Interstitial ordering on the tetragonal lattice of chains, with V₁, V₂, V₃′, W₁ and W₂

The infinite tetragonal lattice of chains consists of the integer points (x, y, z), with metric R² = 3x² + 3y² + z². Each site has an occupation n = 0 or 1, and H = Σ V nᵢnⱼ + Σ W nᵢnⱼnₖ, counting each pair once, with couplings labelled by symmetry class. The particles model guest atoms in the parallel tunnels of a framework, ignoring any lower symmetry of the host. W₁ acts on every image of the straight row (0,0,0), (0,0,1), (0,0,2) (1 per site). W₂ acts on every image of the right triangle (0,0,0), (1,0,0), (0,0,1) (8 per site).

class | R² | example | pairs per site
1 | 1 | (0,0,0) to (0,0,1) | 1
2 | 3 | (0,0,0) to (1,0,0) | 2
3′ | 4 | (0,0,0) to (0,0,2), Δz = ±2 | 1

Bound the least energy per site E₀ at each filling θ from 0 to 1, for (V₁, V₂, V₃′, W₁, W₂) = (6, 1, 1, 2, 1), (12, 2, 7, 2, 3), (12, −2, 4, 4, 3), (−8, 3, 3, 1, 1) and (4, −1, 1, −1, 1).

With spatial averages θ = ⟨n⟩, P = ⟨nᵢnⱼ⟩ and T = ⟨nᵢnⱼnₖ⟩, the energy per site is E = V₁P₁ + 2V₂P₂ + V₃′P₃′ + W₁T₁ + 8W₂T₂. An inequality that holds in every state of a small cluster can be averaged over all the cluster's symmetry images. That makes it a linear constraint on these moments in any configuration, periodic or not. Below, a, b, c, … are the values on a cluster's sites, in order, and brackets give the classes of their pairs. Coexisting domains of two structures attain the chord between their points (θ, E). Kanamori's method proves a chord to be E₀ by writing E minus the chord as a sum of nonnegative terms.

For (6, 1, 1, 2, 1), E = 6P₁ + 2P₂ + P₃′ + 2T₁ + 8T₂. A search of periodic cells suggests these structures, with moments (θ, P₁, P₂, P₃′, T₁, T₂):
I: the empty lattice; (0, 0, 0, 0, 0, 0); E = 0
II: particles only where x + y − z ≡ 0 mod 3 (3-site cell); (1/3, 0, 0, 0, 0, 0); E = 0
III: particles only where x + y + z ≡ 0 mod 2 (2-site cell); (1/2, 0, 0, 1/2, 0, 0); E = 1/2
IV: vacancies only where x + y − z ≡ 0 mod 3 (3-site cell); (2/3, 1/3, 1/3, 1/3, 0, 1/6); E = 13/3
V: vacancies only where 2x + 2y + z ≡ 0 mod 4 (4-site cell); (3/4, 1/2, 1/2, 1/2, 1/4, 1/4); E = 7
VI: the full lattice; (1, 1, 1, 1, 1, 1); E = 19

Chord I–II is exact, as E = 6P₁ + 2P₂ + P₃′ + 2T₁ + 8T₂ ≥ 0.
On the straight row a (0,0,0), b (0,0,1), c (0,0,2) [ab, bc in class 1; ac in 3′], the integer N = a+b+c has ⟨N⟩ = 3θ and ⟨N²⟩ = 3θ + 4P₁ + 2P₃′, so (N−1)(N−2) ≥ 0 gives L₁ = 1 − 3θ + 2P₁ + P₃′ ≥ 0.
Chord II–III is exact, as E − (3θ − 1) = L₁ + 4P₁ + 2P₂ + 2T₁ + 8T₂ ≥ 0.
On (0,0,0), (1,0,0) [in class 2], L₂ = ⟨(1−a)(1−b)⟩ = 1 − 2θ + P₂ ≥ 0.
On (0,0,0), (0,0,1) [in class 1], L₃ = ⟨(1−a)(1−b)⟩ = 1 − 2θ + P₁ ≥ 0.
On the rectangle a (0,0,0), b (1,0,0), c (0,0,1), d (1,0,1), add these lines, whose means follow the arrows:
  −(a + b + c + d) → −4θ
  abc + abd + acd + bcd → 4T₂
Over 2⁴ states the least sum is −2, so L₄ = 1 − 2θ + 2T₂ ≥ 0.
Chord III–IV is exact, as E − (23θ − 11) = L₁ + 2L₂ + 4L₃ + 4L₄ + 2T₁ ≥ 0.
On (0,0,0), (0,0,2) [in class 3′], L₅ = ⟨(1−a)(1−b)⟩ = 1 − 2θ + P₃′ ≥ 0.
On (0,0,0), (0,0,1), (0,0,2) [ab, bc in 1; ac in 3′; abc in T₁], ⟨a(1−b)(1−c) + c(1−a)(1−b)⟩ = 2θ − 2P₁ − 2P₃′ + 2T₁, so L₆ = θ − P₁ − P₃′ + T₁ ≥ 0.
Chord IV–V is exact, as E − (32θ − 17) = 2L₂ + 8L₃ + 4L₄ + 3L₅ + 2L₆ ≥ 0.
On (0,0,0), (1,0,0), (0,0,1) [ac in 1; ab in 2; abc in T₂], L₇ = ⟨a(1−b)(1−c)⟩ = θ − P₁ − P₂ + T₂ ≥ 0.
Chord V–VI is exact, as E − (48θ − 29) = 10L₂ + 16L₃ + 3L₅ + 2L₆ + 8L₇ ≥ 0.

So at chemical potential μ the ground state has θ = 1/3 for 0 < μ < 3, θ = 1/2 for 3 < μ < 23, θ = 2/3 for 23 < μ < 32 and θ = 3/4 for 32 < μ < 48. A linear program at fixed θ also bounds E₀, starting from the range that the one-site moment leaves each term alone (Fréchet's inequalities). The table gives its bound at the θ of II, III, IV and V as larger clusters are admitted, and the worst gap there, relative to the 3 by which III beats a random arrangement with the same θ, which has E = 7/2.

θ | 1/3 | 1/2 | 2/3 | 3/4 | gap
each term alone (Fréchet) | 0 | 0 | 3 | 7 | 44%
plus L on ≤ 3 sites | 0 | 1/2 | 3 | 7 | 44%
plus L on ≤ 4 sites | 0 | 1/2 | 13/3 | 7 | 0

For (12, 2, 7, 2, 3), E = 12P₁ + 4P₂ + 7P₃′ + 2T₁ + 24T₂. The candidates are:
I: θ = 0, E = 0
II: θ = 1/3, E = 0
VII: particles only where 2x + 2y + z ≡ 0, 1 mod 4 (4-site cell); (1/2, 1/4, 0, 0, 0, 0); E = 3
IV: θ = 2/3, E = 35/3
V: θ = 3/4, E = 18
VI: θ = 1, E = 49

Chord I–II is exact, as E = 12P₁ + 4P₂ + 7P₃′ + 2T₁ + 24T₂ ≥ 0.
Chord II–VII is exact, as E − (18θ − 6) = 6L₁ + 4P₂ + P₃′ + 2T₁ + 24T₂ ≥ 0.
Chord VII–IV is exact, as E − (52θ − 23) = 6L₁ + 4L₂ + 12L₄ + L₅ + 2T₁ ≥ 0.
Chord IV–V is exact, as E − (76θ − 39) = 4L₂ + 14L₃ + 12L₄ + 9L₅ + 2L₆ ≥ 0.
Chord V–VI is exact, as E − (124θ − 75) = 28L₂ + 38L₃ + 9L₅ + 2L₆ + 24L₇ ≥ 0.
So θ = 1/3 for 0 < μ < 18, θ = 1/2 for 18 < μ < 52, θ = 2/3 for 52 < μ < 76 and θ = 3/4 for 76 < μ < 124. At θ = 2/3 the linear program's bound, with Fréchet's inequalities always kept, drops from 35/3 to 23/3 without L₄. No other single L matters there.

For (12, −2, 4, 4, 3), E = 12P₁ − 4P₂ + 4P₃′ + 4T₁ + 24T₂. The candidates are:
I: θ = 0, E = 0
VIII: particles only where z ≡ 0 mod 3 (3-site cell); (1/3, 0, 1/3, 0, 0, 0); E = −4/3
IX: particles only where z ≡ 0 mod 2 (2-site cell); (1/2, 0, 1/2, 1/2, 0, 0); E = 0
IV: θ = 2/3, E = 8
V: θ = 3/4, E = 13
VI: θ = 1, E = 40

Chord I–VIII is exact, as E + 4θ = 4L₇ + 16P₁ + 4P₃′ + 4T₁ + 20T₂ ≥ 0.
Chord VIII–IX is exact, as E − (8θ − 4) = 4L₁ + 4L₇ + 8P₁ + 4T₁ + 20T₂ ≥ 0.
On a (0,0,−1), b (0,0,0), c (1,0,0), d (0,0,1) [ab, bd in 1; bc in 2; abc, bcd in T₂; abd in T₁], L₈ = ⟨abcd + b(1−a)(1−c)(1−d)⟩ = θ − 2P₁ − P₂ + T₁ + 2T₂ ≥ 0.
Chord IX–IV is exact, as E − (48θ − 24) = 4L₁ + 12L₃ + 8L₄ + 4L₈ ≥ 0.
Chord IV–V is exact, as E − (60θ − 32) = 20L₃ + 8L₄ + 4L₅ + 4L₈ ≥ 0.
Chord V–VI is exact, as E − (108θ − 68) = 20L₂ + 40L₃ + 8L₅ + 4L₆ + 24L₇ ≥ 0.
So θ = 1/3 for −4 < μ < 8, θ = 1/2 for 8 < μ < 48, θ = 2/3 for 48 < μ < 60 and θ = 3/4 for 60 < μ < 108. At θ = 1/2 the linear program's bound drops from 0 to −2 without L₁. No other single L matters there.

For (−8, 3, 3, 1, 1), E = −8P₁ + 6P₂ + 3P₃′ + T₁ + 8T₂. The candidates are:
I: θ = 0, E = 0
X: particles only where x + y ≡ 0 mod 2 (2-site cell); (1/2, 1/2, 0, 1/2, 1/2, 0); E = −2
XI: vacancies only where 3x + 3y + z ≡ 0, 1 mod 6 (6-site cell); (2/3, 1/2, 1/3, 1/3, 1/3, 1/6); E = 2/3
V: θ = 3/4, E = 11/4
VI: θ = 1, E = 10

On (0,0,0), (0,0,1), (0,0,2) [ac in class 3′; abc in T₁], L₉ = ⟨ac(1−b)⟩ = P₃′ − T₁ ≥ 0.
Chord I–X is exact, as E + 4θ = 4L₈ + 3L₉ + 10P₂ ≥ 0.
Chord X–XI is exact, as E − (16θ − 10) = 10L₂ + 4L₈ + 3L₉ ≥ 0.
Chord XI–V is exact, as E − (25θ − 16) = 13L₂ + 3L₅ + 6L₇ + L₈ ≥ 0.
Chord V–VI is exact, as E − (29θ − 19) = 14L₂ + L₃ + 4L₅ + L₆ + 8L₇ ≥ 0.
So θ = 1/2 for −4 < μ < 16, θ = 2/3 for 16 < μ < 25 and θ = 3/4 for 25 < μ < 29. At θ = 1/2 the linear program's bound drops from −2 to −4 without L₈ and −7/2 without L₉. No other single L matters there.

For (4, −1, 1, −1, 1), E = 4P₁ − 2P₂ + P₃′ − T₁ + 8T₂. The candidates are:
I: θ = 0, E = 0
VIII: θ = 1/3, E = −2/3
IX: θ = 1/2, E = −1/2
V: θ = 3/4, E = 13/4
VI: θ = 1, E = 10

Chord I–VIII is exact, as E + 2θ = 2L₇ + L₉ + 6P₁ + 6T₂ ≥ 0.
On (0,0,0), (0,0,1), (0,0,2) [ab, bc in class 1; abc in T₁], ⟨ab(1−c) + bc(1−a)⟩ = 2P₁ − 2T₁, so L₁₀ = P₁ − T₁ ≥ 0.
Chord VIII–IX is exact, as E − (θ − 1) = L₁ + 2L₇ + L₁₀ + 3P₁ + 6T₂ ≥ 0.
On the sites of L₆, L₁₁ = ⟨(1−a)(1−b)(1−c)⟩ = 1 − 3θ + 2P₁ + P₃′ − T₁ ≥ 0.
Chord IX–V is exact, as E − (15θ − 8) = 4L₃ + 3L₄ + 2L₇ + L₁₁ ≥ 0.
Chord V–VI is exact, as E − (27θ − 17) = 6L₂ + 10L₃ + 8L₇ + L₁₁ ≥ 0.
So θ = 1/3 for −2 < μ < 1, θ = 1/2 for 1 < μ < 15 and θ = 3/4 for 15 < μ < 27.

The searches whose results were kept took 1 s.